Consistent marginals for the spin-(3/2, ½) Heisenberg chain with single-ion anisotropy and rhombic anisotropy

Each cell n ∈ ℤ has spins aₙ and bₙ of lengths 3/2 and ½ (ħ = 1), and

H = Σₙ [aₙ·bₙ + bₙ·aₙ₊₁ + 0.5 (aᶻₙ)² − 0.25 [(aˣₙ)² − (aʸₙ)²]].

Bound the ground-state energy per cell, e, by requiring a cluster's density matrix to look translation invariant.

Gaps and percentages come from the printed, rounded numbers, unless stated otherwise.

On the consecutive sites a₁, b₁, a₂, b₂ (written a₁…b₂), sharing each term equally among its copies gives

K = (1/2) (a₁·b₁ + a₂·b₂) + b₁·a₂ + (1/4) [(aᶻ₁)² + (aᶻ₂)²] − (1/8) [(aˣ₁)² − (aʸ₁)² + (aˣ₂)² − (aʸ₂)²],

whose translates add up to H. The sectors of K begin at −1.995 for even parity of the number of steps down from all spins up and −1.977 for odd. So e ≥ −1.995 (bounds are verified and rounded outwards). Averaged over translations, the true state has the same reduced density matrix (marginal) on a₁b₁ and a₂b₂, and minimizing ⟨K⟩ under that condition raises the bound to −1.893. To see what matters, each row below requires one more operator to have the same mean on all its copies in the cluster. Each was picked for its gain and simplicity, from up to 13 tried at that step.

operator | copies' means in the previous optimal density matrix | e ≥ | part of the full gain so far | lost if only this row is dropped (from unrounded values)
aₙ·bₙ | −0.81, −1.14 | −1.932 | 62% | 2%
aˣₙbˣₙ | −0.59, −0.68 | −1.918 | 75% | 18%
(aˣₙ)² | 2.13, 2.03 | −1.899 | 94% | 24%
(aᶻₙ)² | 0.49, 0.61 | −1.893 | 100% | 6%

The multipliers of these conditions add terms that cancel between translates. Rounded, they give the certificate

K′ = 0.65 a₁·b₁ + 0.35 a₂·b₂ + b₁·a₂ + 0.15 (aᶻ₁)² + 0.35 (aᶻ₂)² − 0.125 [(aˣ₁)² − (aʸ₁)²] − 0.125 [(aˣ₂)² − (aʸ₂)²] + 0.4 aˣ₁bˣ₁ − 0.4 aˣ₂bˣ₂ + 0.35 (aˣ₁)² − 0.35 (aˣ₂)².

The sectors of K′ begin at −1.8933 for even parity and −1.8942 for odd. So e ≥ −1.895. The last row's −1.893 uses the multipliers before rounding, in a separate certificate.

Matrix-product states of bond dimension χ give e ≤ −1.8602 (χ = 2) and −1.8618 (χ = 4 to 32). The best product state found has −1.5144, so the correlation energy is about 0.3474. The table's three lower bounds impose no condition, equal means for the terms of H, and equal marginals. The gap from the third to −1.8618 is given relative to the correlation energy.

best cluster tried of each length | states | no condition | terms of H | marginals | gap | time
a₁b₁a₂ | 32 | −1.947 | −1.947 | −1.947 | 25% | 0.02 s
a₁…b₂ | 64 | −1.995 | −1.911 | −1.893 | 9.0% | 0.03 s
a₁…a₃ | 256 | −1.912 | −1.8709 | −1.8657 | 1.1% | 0.4 s
a₁…b₃ | 512 | −1.935 | −1.8697 | −1.8652 | 0.98% | 2 s

Hence −1.8652 ≤ e ≤ −1.8618. The lower bound comes from the marginals on a₁…b₃, by a separate certificate that is not printed. On a₁…b₃, operators outside H close 57% of the gap left at −1.8697.

uncertified mean | optimum on 4 spins | on 6 | trial state
aₙ·bₙ | −0.977 | −0.965 | −0.963
bₙ·aₙ₊₁ | −0.977 | −0.965 | −0.963
(aᶻₙ)² | 0.578 | 0.657 | 0.676
(aˣₙ)² − (aʸₙ)² | 0.905 | 1.057 | 1.095
aˣₙbˣₙ | −0.600 | −0.622 | −0.627
(aˣₙ)² | 2.038 | 2.075 | 2.084

The optimum has entropy under 0.01 bits on a₁…b₂ but 1.46 on a₁b₁, a drop that no translation-invariant state can have. On a₁…b₃ the drop is 1.5 bits.

With coefficient g on O = (aˣₙ)² − (aʸₙ)², equal marginals within a₁…a₃ and freshly optimized trial states with χ ≤ 16 give:

g | e ≥ | e ≤ | product state | gap | ⟨O⟩ at the optimum | in the trial state
−0.125 | −1.753 | −1.737 | −1.349 | 4.1% | 0.705 | 0.872
−0.25 | −1.8657 | −1.8618 | −1.5144 | 1.1% | 1.054 | 1.095
−0.375 | −2.0091 | −2.0080 | −1.6907 | 0.35% | 1.226 | 1.234
−0.5 | −2.16934 | −2.16879 | −1.87500 | 0.19% | 1.331 | 1.333
−0.75 | −2.52024 | −2.51938 | −2.25985 | 0.33% | 1.464 | 1.461